Borromean windows of AABB and its parts, in Morse wells

Particles move in the three-dimensional continuum at zero total momentum, with H = Σkᵢpᵢ² + gΣxᵢⱼ v(rᵢⱼ), p = −i∇ and v(r) = 2 exp(−2r) − exp(−r). Here k = ħ²/2m is 1/4 for A and 1 for B, and x is 0 for AA, 1 for AB and 0 for BB. Like particles are bosons. For AAB, ABB and AABB, numbered as written, bound the critical g above which H has negative spectrum. Which can be bound while none of their parts is?

Bounds are rounded outwards (lower ones down, upper ones up), which can only narrow a proved window. The table's ratios come from the printed bounds, and are also rounded outwards.

Counting nodes at zero energy shows that p² + gv first binds at g₀ ∈ [2.3818, 2.3819]. So a pair binds at g₀(kᵢ + kⱼ)/x, which is in [2.977, 2.978] for AB.
If the kinetic energy T is at least Σaᵢⱼpᵢⱼ², with each pᵢⱼ conjugate to rᵢⱼ, then H ≥ 0 for g ≤ g₀ min(a/x). The naive shares (kᵢ + kⱼ)/(number of bodies − 1) drop each pair's overall motion, and Hall and Post's (kᵢ + kⱼ)(mᵢ + mⱼ)/Σm do not. Better still, take a simplex with squared edges Dᵢⱼ, put (Dⱼₗ − Dᵢₗ)/2Dᵢⱼ of each spectator's pₗ into pᵢⱼ, match T whenever pᵢ = −pⱼ and the rest vanish, and tune D until a is nearly proportional to x. Shares and their equations are exact rationals, used unrounded, and decimals of a/x are rounded down. In the other direction, a trial state has negative energy above g = ⟨T⟩/⟨−Σxv⟩.

AAB. For AB, the naive a/x = 5/8 gives 1.488, and Hall and Post's 25/36 gives 1.654. Edges D₁₂ = 300 and D₁₃ = 301 give p₁₂ = (p₁ − p₂)/2 and p₁₃ = (p₁ − p₃)/2 + (1/602)p₂. Matching needs
a₁₂ + 0.4967 a₁₃ ≈ 0.5
(1/4) a₁₂ + 1.2517 a₁₃ ≈ 1.25
so T ≈ 0.004415 p₁₂² + 0.9978 (p₁₃² + p₂₃²). Now a/x ≥ 0.9977, and nothing binds up to 2.376.

ABB. For AB, the naive a/x = 5/8 gives 1.488, and Hall and Post's 25/24 gives 2.481. Edges D₁₂ = 34 and D₂₃ = 61 give p₁₂ = (p₁ − p₂)/2 + (27/68)p₃ and p₂₃ = (p₂ − p₃)/2. Matching needs
(4673/4624) a₁₂ + (1/4) a₂₃ = 5/4
(3721/2312) a₁₂ + a₂₃ = 2
so T = (2312/1875) (p₁₂² + p₁₃²) + (29/1875) p₂₃². Now a/x ≥ 1.233, and nothing binds up to 2.936.

AABB. For AB, the naive a/x = 5/12 gives 0.992, and Hall and Post's 5/8 gives 1.488. Edges D₁₂ = 29, D₁₃ = 38 and D₃₄ = 58 give p₁₂ = (p₁ − p₂)/2, p₁₃ = (p₁ − p₃)/2 + (9/76)p₂ + (5/19)p₄ and p₃₄ = (p₃ − p₄)/2. Matching needs
a₁₂ + (841/1444) a₁₃ = 1/2
(1/4) a₁₂ + (4215/2888) a₁₃ + (1/4) a₃₄ = 5/4
(841/361) a₁₃ + a₃₄ = 2
so T = (2/845) p₁₂² + (722/845) (p₁₃² + p₁₄² + p₂₃² + p₂₄²) + (8/845) p₃₄². Now a/x ≥ 0.8544, and nothing binds up to 2.035.

Sums of correlated Gaussians (their number and time in brackets) give upper bounds. A cluster also has negative spectrum once any part of it does, which gives the better upper bound 2.978 for ABB (from AB). The last column is the critical g relative to the g at which one of the cluster's pairs first binds, so it is at most 1.
cluster | critical g ≥ | ≤, small basis | ≤, large basis | ratio
AAB | 2.376 | 2.756 (8, 0.1 s) | 2.739 (32, 1.5 s) | [0.797, 0.921]
ABB | 2.936 | 3.007 (8, 0.1 s) | 2.984 (32, 1.2 s) | [0.985, 1.000]
AABB | 2.035 | 2.474 (10, 0.6 s) | 2.465 (48, 14 s) | [0.683, 0.829]
AAB is bound with no bound part for 2.739 < g ≤ 2.977. For ABB no window below the pair's 2.977 is proved. AABB has negative spectrum before any pair does, but AAB is only excluded up to 2.376, so which of them binds first is undecided.